24 bosons on Haldane's sphere at 2l = 5 with gate-screened repulsion

N = 24 bosons share the 6 orbitals of one Landau level on a sphere, a finite shell with l = 5/2. That is one flux quantum below the value 2l = (1/3) N − 2 of the Read–Rezayi ν = 3 state. With n_m the number of pairs of angular momentum 2l − m (m even), and Haldane's pseudopotentials V_m as coefficients,
H = 0.6387 n₀ + 0.1119 n₂ + 0.0673 n₄.
These are the rounded values for 1/r − 1/√(r² + 4) (in units of e²/εℓ) in the n = 0 Landau level, with r the chord in magnetic lengths ℓ and radius √(5/2). There is no neutralizing background. Bound the ground-state energy E.

Bounds are rounded outwards (lower ones down, upper ones up), and the certificate's constant down. Gaps come from the printed numbers.

The 3 numbers n_m ≥ 0 sum to 276. Spread evenly over the pair states they give 105.29, the mean energy of all 118,755 states. The occupations 9 0 0 0 15 0 of the L_z orbitals give E ≤ 82.25. An unrestricted condensate (40 ms) gives E ≤ 84.12. The best vector in 2,649 occupation states (0.1 s) gives E ≤ 78.55. Gaps to the best upper bound are given as shares of the 26.74 gained below that mean.

Minimizing ⟨H⟩ over mean n_m, under conditions that every state obeys, bounds E from below. The rank-k density multipole has the square G_k = 24 + 2 Σ R_k(m) n_m ≥ 0, where the 6j symbol in R_k(m) = 6(−1)^m{5/2 5/2 5−m; 5/2 5/2 k} makes it a polynomial in x = (5 − m)(6 − m)/17.5 − 1: R₁ = x, R₂ = (105 x² + 6 x − 35)/64.
With G₁ alone, the minimum 69.16 has n₀ = 218/3 and n₂ = 610/3, where R₁ ≈ 0.714, −0.314 and G₁ = 0. Dually, with rounded multipliers, every V_m ≥ 0.2728 + 0.5122 R₁, and Σ R_k n_m ≥ −12, so E ≥ 276·0.2728 − 12·0.5122 ≥ 69.14.
With G₁ and G₂ alone, the minimum 76.81 has n₀ ≈ 89.81, n₂ = 466/3 and n₄ = 216/7, where R₂ ≈ 0.357, −0.414, 0.657 and G₁ = G₂ = 0. Dually, again with rounded multipliers, every V_m ≥ 0.3023 + 0.3881 R₁ + 0.1654 R₂, so E ≥ 276·0.3023 − 12·0.5535 ≥ 76.79.
Each row gives the bound, and the multipole that its minimum violates most, both from unrounded n_m.
conditions | E ≥ | gap | worst multipole | time
G_k, k ≤ 1 | 69.16 | 35% | G₂ = −93 | <1 ms
G_k, k ≤ 2 | 76.81 | 6.5% | all ≥ 0 | <1 ms
Onsager's choice, subtracting the potential's own multipole expansion, gives 70.24 (gap 31%).

A rounded certificate for the full linear program subtracts
0.194 G₁ + 0.083 G₂
from H, leaving the constant −6.64800 and pair energies ≥ 0.30187. So E ≥ 276·0.30187 − 6.64800 ≥ 76.66. The best trial state's excess of 1.89 over that sits, by unrounded values, in G₂ (92%) and n₂ (6%), with the other 2% in smaller terms. The unrounded certificate, which isn't printed, proves the stronger 76.81.

In all, 76.81 ≤ E ≤ 78.55, with the lower bound from the unrounded certificate.

The mean n_m at each optimum, and the structure factor from all the unrounded n_m (uncertified):
m | x | spread evenly | linear program | best trial
0 | 0.71 | 144.57 | 89.81 | 93.67
2 | −0.31 | 92.00 | 155.33 | 144.52
4 | −0.89 | 39.43 | 30.86 | 37.81
G_k/24 for k = 1, …, 5, linear program: 0, 0, 5.95, 6.67, 4.39.
Best trial: 0.00, 0.87, 5.47, 6.18, 4.70.

Adding ⟨H⟩ ≤ 78.55 and extremizing each quantity proves that every ground state has 89.80 ≤ ⟨n₀⟩ ≤ 93.69, 144.48 ≤ ⟨n₂⟩ ≤ 155.34, 148.37 ≤ ⟨G₄⟩ ≤ 160.00 and G₁ ≤ 8.92. As L(L + 1) = 8.75 G₁, its angular momentum is L ≤ 8, out of a possible 60.